Confining the equilibrium size of ¹Σg⁺ in two electrons on charges 1/2, 3/2 and 1/2 (line)

Two electrons move in the continuum around fixed point charges: X(1), X(2) and X(3) lie on a line in that order, with spacing R. In atomic units Ĥ = h₁ + h₂ + 1/r₁₂ + C/R, with h = −∇²/2 − (1/2)/r_X(1) − (3/2)/r_X(2) − (1/2)/r_X(3). Here C/R is the centres' exact repulsion, so C is 2·(3/4)/1 + (1/4)/2 = 1.625. The point group is D∞h, of whose rotations about the z axis only multiples of 45° are used to sort the states. E(R) is the lowest level in ¹Σg⁺ (totally symmetric). Where is its minimum, with the shape held fixed?

Bounds are rounded outwards (lower ones down, upper ones up), and each chord's constant term comes from its rounded slope. Gaps and the percentage come from the printed numbers, and the gaps are rounded up.

At each size, h is replaced by certified lower bounds on its levels, and 1/r₁₂ by the smaller (Q r₁₂ Q)⁻¹ on a set Q of orbital pairs. That is Bazley's lower bound on E, and it also gives a ρ below the next level. A normalized ψ of K correlated Gaussians gives the upper bound λ, with residual r = (Ĥ − λ)ψ. For a shift c that makes Ĥ + c positive, (Ĥ − E)(Ĥ − ρ)/(Ĥ + c) ≥ 0. This weighted form of Temple's inequality puts E within the gap μ(ρ + c)/(ρ − λ) of λ, for a certified μ ≥ ⟨r|(Ĥ + c)⁻¹|r⟩, rounded up far enough to cover the rounding of λ. An uncertified scan with a small basis locates the well and guides the choice of sizes. At R = 1.71, where ρ = −1.026 and c = 5.85:

K | λ | weighted gap
8 | −1.6369 | 0.00880·4.824/0.6109 ≤ 0.0695
16 | −1.6402 | 0.00149·4.824/0.6142 ≤ 0.0118
32 | −1.64076 | 0.000174·4.824/0.61476 ≤ 0.00137
64 | −1.6408324 | 1.23×10⁻⁵·4.824/0.6148324 ≤ 0.0000966
128 | −1.64083658 | 1.06×10⁻⁶·4.824/0.61483658 ≤ 0.00000832

The well's lowest upper bound is U = −1.64083658, at R = 1.71. Other sizes, each with its own c, can do with fewer Gaussians where they lie well above that:

R | Bazley | ρ | K | λ | weighted gap | best lower bound L | seconds
0.4 | −0.0509 | 1.146 | 8 | 0.0013 | 0.0102·7.084/1.1447 ≤ 0.0632 | −0.0509 | 4.9
0.9 | −1.4896 | −0.573 | 16 | −1.45339 | 0.00159·5.422/0.88039 ≤ 0.00980 | −1.46319 | 5.3
1.3 | −1.6479 | −0.887 | 32 | −1.61538 | 0.000184·5.063/0.72838 ≤ 0.00128 | −1.61666 | 6.2
1.52 | −1.6675 | −0.974 | 64 | −1.636766 | 1.35×10⁻⁵·4.957/0.662766 ≤ 0.000101 | −1.636867 | 9.0
1.62 | −1.6704 | −1.003 | 128 | −1.64003727 | 8.47×10⁻⁷·4.994/0.63703727 ≤ 0.00000664 | −1.64004391 | 17
1.667 | −1.6717 | −1.016 | 128 | −1.64066798 | 9.57×10⁻⁷·5.01/0.62466798 ≤ 0.00000768 | −1.64067566 | 18
1.688 | −1.6712 | −1.022 | 128 | −1.64079543 | 1.01×10⁻⁶·5.016/0.61879543 ≤ 0.00000819 | −1.64080362 | 22
1.697 | −1.6712 | −1.024 | 128 | −1.64082327 | 1.11×10⁻⁶·5.019/0.61682327 ≤ 0.00000904 | −1.64083231 | 21
1.71 | −1.6711 | −1.026 | 128 | −1.64083658 | 1.06×10⁻⁶·4.824/0.61483658 ≤ 0.00000832 | −1.64084490 | 21
1.722 | −1.6714 | −1.030 | 128 | −1.64082161 | 1.01×10⁻⁶·4.827/0.61082161 ≤ 0.00000799 | −1.64082960 | 20
1.733 | −1.6712 | −1.032 | 128 | −1.64078588 | 8.54×10⁻⁷·4.831/0.60878588 ≤ 0.00000678 | −1.64079266 | 15
1.76 | −1.6708 | −1.038 | 128 | −1.64061347 | 9.43×10⁻⁷·4.839/0.60261347 ≤ 0.00000758 | −1.64062105 | 15
1.815 | −1.6701 | −1.050 | 64 | −1.639923 | 1.31×10⁻⁵·4.855/0.589923 ≤ 0.000108 | −1.640031 | 7.6
1.93 | −1.6677 | −1.062 | 64 | −1.637332 | 1.23×10⁻⁵·4.897/0.575332 ≤ 0.000105 | −1.637437 | 7.1
2.17 | −1.6611 | −1.099 | 64 | −1.628809 | 1.24×10⁻⁵·4.753/0.529809 ≤ 0.000112 | −1.628921 | 9.6
2.7 | −1.6408 | −1.156 | 32 | −1.60559 | 0.000137·4.843/0.44959 ≤ 0.00148 | −1.60707 | 7.9
3.7 | −1.6001 | −1.216 | 32 | −1.56935 | 0.000111·4.945/0.35335 ≤ 0.00156 | −1.57091 | 5.5
5.7 | −1.5626 | −1.263 | 16 | −1.5312 | 0.000696·5.052/0.2682 ≤ 0.0132 | −1.5444 | 5.2
9 | −1.5336 | −1.267 | 16 | −1.5067 | 0.000517·5.153/0.2397 ≤ 0.0112 | −1.5179 | 6.3

Scaling lengths by R turns R²Ĥ into a kinetic energy plus R times a fixed potential, so R²E is concave and lies above its chords. Between sizes a and b, R²(E − U) is therefore at least its own chord less |U|(R − a)(b − R). Give each size with L > U the reach w = R√((L − U)/|U|), rounded down. By Cauchy–Schwarz, E stays above U between two sizes whose reaches add up to more than the step between them:

R | L − U | w | w + next w, against the step
0.4 | 1.58993658 | 0.393 | 0.689 > 0.5
0.9 | 0.17764658 | 0.296 | 0.453 > 0.4
1.3 | 0.02417658 | 0.157 | 0.2317 > 0.22
1.52 | 0.00396958 | 0.0747 | 0.1103 > 0.1
1.62 | 0.00079267 | 0.0356 | 0.0521 > 0.047
1.667 | 0.00016092 | 0.0165 | 0.02406 > 0.021
1.688 | 0.00003296 | 0.00756 | 0.01029 > 0.009
1.697 | 0.00000427 | 0.00273 | —
1.71 | −0.00000832 | no reach | —
1.722 | 0.00000698 | 0.00355 | 0.01251 > 0.011
1.733 | 0.00004392 | 0.00896 | 0.02906 > 0.027
1.76 | 0.00021553 | 0.0201 | 0.0603 > 0.055
1.815 | 0.00080558 | 0.0402 | 0.128 > 0.115
1.93 | 0.00339958 | 0.0878 | 0.2718 > 0.24
2.17 | 0.01191558 | 0.184 | 0.571 > 0.53
2.7 | 0.03376658 | 0.387 | 1.15 > 1
3.7 | 0.06992658 | 0.763 | 2.143 > 2
5.7 | 0.09643658 | 1.38 | 3.84 > 3.3
9 | 0.12293658 | 2.46 | —

For small R, uniting the centres and dropping the electrons' repulsion (1s², charge 5/2) gives E ≥ −6.25 + 1.625/R, which is at least −0.84 up to R = 0.3. Its reach there is 0.209, and 0.602 > 0.1 joins it to R = 0.4. Over R ≤ 9, then, E is lowest between R = 1.697 and 1.722 (±0.73%), which proves a local minimum. The chords there, rounded down to R²E ≥ 4.76628775 − 5.59314756R and 4.82519964 − 5.62759896R, keep E above −1.6408630 and −1.6408581, so that minimum is in [−1.6408630, −1.64083658]. Reaching R = 9 from there costs at least 0.12293658. Bazley's bounds alone first exceed U at R = 0.9 and 2.7, going outwards.